Entropy of the three-species Widom–Rowlinson gas on the edge-decorated honeycomb lattice

The infinite edge-decorated honeycomb lattice has sites A to E in each cell (x,y). The bonds are A–B, A–C, A–E(0,−1), B–D(−1,0), C–D, D–E and their translates, where a bare letter means cell 0. Each site is empty (0, with n = 0) or holds a particle a, b or c (n = 1). cᵢⱼ is 1 for two particles of different species and otherwise 0. The Boltzmann weight has a factor (1 − cᵢⱼ) for each bond. Z sums these weights on a box of N sites with free boundaries. Bound p = lim (ln Z)/N, the entropy per site.

Bounds are rounded outwards (lower ones down, upper ones up). Gaps and percentages come from the printed numbers.

Give the states 0, a, b, c independent probabilities (1, 0, 0, 0) on A and D; (1/4, 1/4, 1/4, 1/4) on B, C and E, which breaks no exclusion. No state has an entropy above p, so p ≥ 0.8317.

Order the sites by y, then x, then letter, and write the weight as a product of one factor W per site, which depends on that site and on a few earlier ones, its shield. Summing over the last site turns its W into a number R(shield), and so on backwards, so each site multiplies Z by between min R and max R. Moving a positive factor from some sites in one W to their translates in another leaves p unchanged, and can make R more even. Each site is numbered 0, and its shield 1, 2, … is the first k of its list, but always includes those before the semicolon, with which it interacts.
A: E(0,−1); D(−1,0), E(1,−1), E(−1,0), E(2,−1), E(−2,0)
B: A, D(−1,0);
C: A; E(1,−1), E(−1,0), E(2,−1), E(−2,0), E(3,−1)
D: C; E(1,−1), E(−1,0), E(2,−1), E(−2,0), E(3,−1)
E: D; E(−1,0), E(2,−1), E(1,−1), E(−2,0), E(3,−1)
Shield states are listed up to permuting the species. States that break an exclusion within the shield cannot occur, and are left out.

With nothing moved, only the sites that interact with site 0 matter.
A: W = (1 − c₀₁), so R(0) = 4, R(a) = 2.
B: W = (1 − c₀₁)(1 − c₀₂), so R(00) = 4, R(0a) = R(a0) = R(aa) = 2, R(ab) = 1.
C: W = (1 − c₀₁), so R(0) = 4, R(a) = 2.
D: W = (1 − c₀₁), so R(0) = 4, R(a) = 2.
E: W = (1 − c₀₁), so R(0) = 4, R(a) = 2.
Hence 2 × 1 × 2 × 2 × 2 ≤ e^(5p) ≤ 4 × 4 × 4 × 4 × 4, and 0.554 ≤ p ≤ 1.387.

At k = 1, move factors from 1 of A to 0 of E; 2 of B to 0 of D; 1 of C to 0 of A; 1 of D to 0 of C and 1 of E to 0 of D.
A: W = (1 − c₀₁) · (5/3)^n₁ · (5/9)^n₀, so R(0) = 1 + 3×5/9 = 8/3, R(a) = 5/3 + 25/27 = 70/27.
B: W = (1 − c₀₁)(1 − c₀₂) · 2^n₂, so R(00) = R(0a) = R(aa) = 4, R(a0) = R(ab) = 2.
C: W = (1 − c₀₁) · (9/5)^n₁ · (7/10)^n₀, so R(0) = 1 + 3×7/10 = 31/10, R(a) = 9/5 + 63/50 = 153/50.
D: W = (1 − c₀₁) · (1/2)^n₀ · (10/7)^n₁ · (4/7)^n₀, so R(0) = 1 + 3×2/7 = 13/7, R(a) = 10/7 + 20/49 = 90/49.
E: W = (1 − c₀₁) · (3/5)^n₀ · (7/4)^n₁, and R = 1 + 3×3/5 = 14/5 always.
Hence 70/27 × 2 × 153/50 × 90/49 × 14/5 ≤ e^(5p) ≤ 8/3 × 4 × 31/10 × 13/7 × 14/5, and 0.880 ≤ p ≤ 1.030.

At k = 2, move factors from 1 of A to 0 of E; 1 of B to 0 of A; 2 of B to 0 of D; 1 of C to 0 of A; 1 of D to 0 of C; 1 of E to 0 of D and 1,2 of B to 0,2 of A.
A: W = (1 − c₀₁) · (15/11)^n₁ · (1/2)^(c₀₂ + n₀ − n₀n₂) · (6/11)^n₀, so R(00) = 1 + 3×3/11 = 20/11, R(0a) = 1 + 6/11 + 2×3/11 = 23/11, R(a0) = R(ab) = 15/11 + 45/121 = 210/121, R(aa) = 15/11 + 90/121 = 255/121.
B: W = (1 − c₀₁)(1 − c₀₂) · 2^(c₁₂ + n₁ − n₁n₂ + n₂), and R = 4 always.
C: W = (1 − c₀₁) · (11/6)^n₁ · (7/10)^n₀, so R(00) = R(0a) = 1 + 3×7/10 = 31/10, R(a0) = R(aa) = R(ab) = 11/6 + 77/60 = 187/60.
D: W = (1 − c₀₁) · (1/2)^n₀ · (10/7)^n₁ · (6/11)^n₀, and R = 1 + 3×3/11 = 20/11 always.
E: W = (1 − c₀₁) · (11/15)^n₀ · (11/6)^n₁, so R(00) = R(0a) = 1 + 3×11/15 = 16/5, R(a0) = R(aa) = R(ab) = 11/6 + 121/90 = 143/45.
Hence 210/121 × 4 × 31/10 × 20/11 × 143/45 ≤ e^(5p) ≤ 255/121 × 4 × 187/60 × 20/11 × 16/5, and 0.964 ≤ p ≤ 1.006.

Next, arbitrary moved factors are optimized for each side separately, the lower one by a local search. The upper bound is then the Markov entropy decomposition, which replaces the entropy per site by that of a site given its shield. Gaps are relative to Δ ≈ 0.976, the midpoint of the best bounds.
k | shield states | p ≥ | p ≤ | gap/Δ | time
1 | 13 | 0.969 | 1.019 | 5.1% | 0.1 s
2 | 25 | 0.9754 | 0.9768 | 0.14% | 0.2 s
3 | 65 | 0.97597 | 0.97610 | 0.013% | 0.2 s
4 | 193 | 0.976021 | 0.976033 | 0.0012% | 0.3 s
5 | 689 | 0.9760256 | 0.9760268 | 0.00012% | 1 s
6 | 2,609 | 0.976026013 | 0.976026108 | 9.7×10⁻⁶% | 22 s

The Bethe approximation, 0.97602575, lies 2.7×10⁻⁵% of Δ below the best lower bound. At k = 4, the upper bound is 1.387 with nothing moved, 1.0189 with one-site factors, 0.976063 with pairs and 0.976033 with triples, as with all factors.

The local distribution that attains the k = 6 upper bound has, uncertified, ⟨nᵢ⟩ = 0.484, against 0.450 in the product state. With an added weight w^(nᵢ) for each site, the bounds on p are these.
w | product state ≥ | k = 4 ≥ | k = 4 ≤
4/5 | 0.734 | 0.8715007 | 0.8715049
7/8 | 0.772 | 0.9126591 | 0.9126653
10/11 | 0.789 | 0.9305481 | 0.9305554
1 | 0.831 | 0.976021 | 0.976033
11/10 | 0.874 | 1.022720 | 1.022737
8/7 | 0.892 | 1.041789 | 1.041809
5/4 | 0.934 | 1.087258 | 1.087285